Casimir inequalities for the spin-(3/2, ½, ½) Heisenberg chain with pendant triangles

Each cell n ∈ ℤ has spins aₙ, bₙ and cₙ of lengths 3/2, ½ and ½ (ħ = 1), and

H = Σₙ [4 aₙ·aₙ₊₁ + 6 (aₙ·bₙ + aₙ·cₙ) + bₙ·cₙ].

Bound the ground-state energy per cell, e, in exact rationals by adding angular momenta.

Bounds and percentage ranges are rounded outwards (lower ends down, upper ends up). The gap and percentages come from the printed bounds.

Averaged over n, let x = ⟨aₙ·aₙ₊₁⟩, y = ⟨aₙ·bₙ + aₙ·cₙ⟩/2 and z = ⟨bₙ·cₙ⟩, so that e = 4x + 12y + z. A block here is two groups of spins, with one coupling inside each and one between them. The pairs in a group of total length A add up to [A(A + 1) − Σs(s + 1)]/2, and groups of lengths A ≥ B have a scalar product in [−B(A + 1), AB]. A block's lowest level, averaged over its images under the lattice's symmetries, is a linear inequality on the means, and a linear program combines these.

Single bonds give x ≥ −15/4, y ≥ −5/4 and z ≥ −3/4, so e ≥ −15 − 15 − 3/4 = −123/4 = −30.75.

Blocks of three spins:
- a₂·(a₁ + a₃) ≥ −3/2×(3 + 1), so x ≥ −3 (the last optimum had −15/4).
- (a₁ + b₁ + c₁)² ≥ 3/4 (spin ½ or more) puts its three pairs' sum at or above (3/4 − 15/4 − 2×3/4)/2, so 2y + z ≥ −9/4 (was −13/4).
Then e = 4x + 10y + (2y + z) ≥ −12 − 25/2 − 9/4 = −107/4 = −26.75. An optimal point is x = −3, y = −5/4, z = 1/4.

Blocks of four spins:
- a₂·(a₁ + b₂ + a₃) ≥ −3/2×(7/2 + 1), so 2x + y ≥ −27/4 (was −29/4).
Then e = 2(2x + y) + 8y + (2y + z) ≥ −27/2 − 10 − 9/4 = −103/4 = −25.75. An optimal point is x = −11/4, y = −5/4, z = 1/4.

Blocks of five spins:
- a₂·(a₁ + b₂ + c₂ + a₃) ≥ −3/2×(4 + 1), so x + y ≥ −15/4 (was −4).
Then e = 4(x + y) + 6y + (2y + z) ≥ −15 − 15/2 − 9/4 = −99/4 = −24.75. An optimal point is x = −5/2, y = −5/4, z = 1/4. Such blocks of six gain nothing in x, y and z alone.

All two-group blocks of up to six among seven consecutive spins (ordered a₁, b₁, c₁, a₂, …), with 10 unknowns, stay at −99/4.

From above, take products of blocks in which two groups at full length are coupled to their least total spin. The projection theorem gives the moments, and a bond between blocks has their product. Periods of 1, 2 and 3 cells were searched.
- Single spins, repeated every two cells: point a₁, b₂, c₂ up and b₁, c₁, a₂ down. Then x = −9/4, y = −3/4 and z = 1/4, so e ≤ −71/4 = −17.75.
- Pairs: nothing lower was found.
- Up to five spins: nothing lower was found.

Numerically, locally translation-invariant density matrices on 9 spins certify e ≥ −22.917 (2 s for the best cluster tried), and a matrix-product state of bond dimension 32 certifies e ≤ −22.288 (1 s). The gap between the rational bounds −99/4 and −71/4 is 7.00, about 31% of |e| ≈ 22.288. By the numerical bounds, the rational lower bound's own error is 26 to 36% of that gap.

The matrix-product state has x = −2.3016, y = −1.1110 and z = 0.2500 (uncertified). Its excess over −99/4, which includes its own error, is the sum of each inequality's slack times its multiplier:

inequality | slack | multiplier | product
x + y ≥ −15/4 | 0.3374 | 4 | 1.3496
y ≥ −5/4 | 0.1390 | 6 | 0.8340
2y + z ≥ −9/4 | 0.2780 | 1 | 0.2780

These products, from the rounded means, add up to 2.4616.

With coupling J on the z bonds, e = 4x + 12y + Jz. Other blocks then matter too:
- With b₁ + c₁ of length 0 or 1, 2 a₁·(b₁ + c₁) + 5 b₁·c₁ is at least 0 − 15/4 = −15/4 or −5 + 5/4 = −15/4, so 4y + 5z ≥ −15/4.

J | optimal x, y, z | e ≥
0 to 10 | −5/2, −5/4, 1/4 | −25 + (1/4)J
10 to 15 | −3, −3/4, −3/20 | −21 − (3/20)J
15 to 24 | −3, 0, −3/4 | −12 − (3/4)J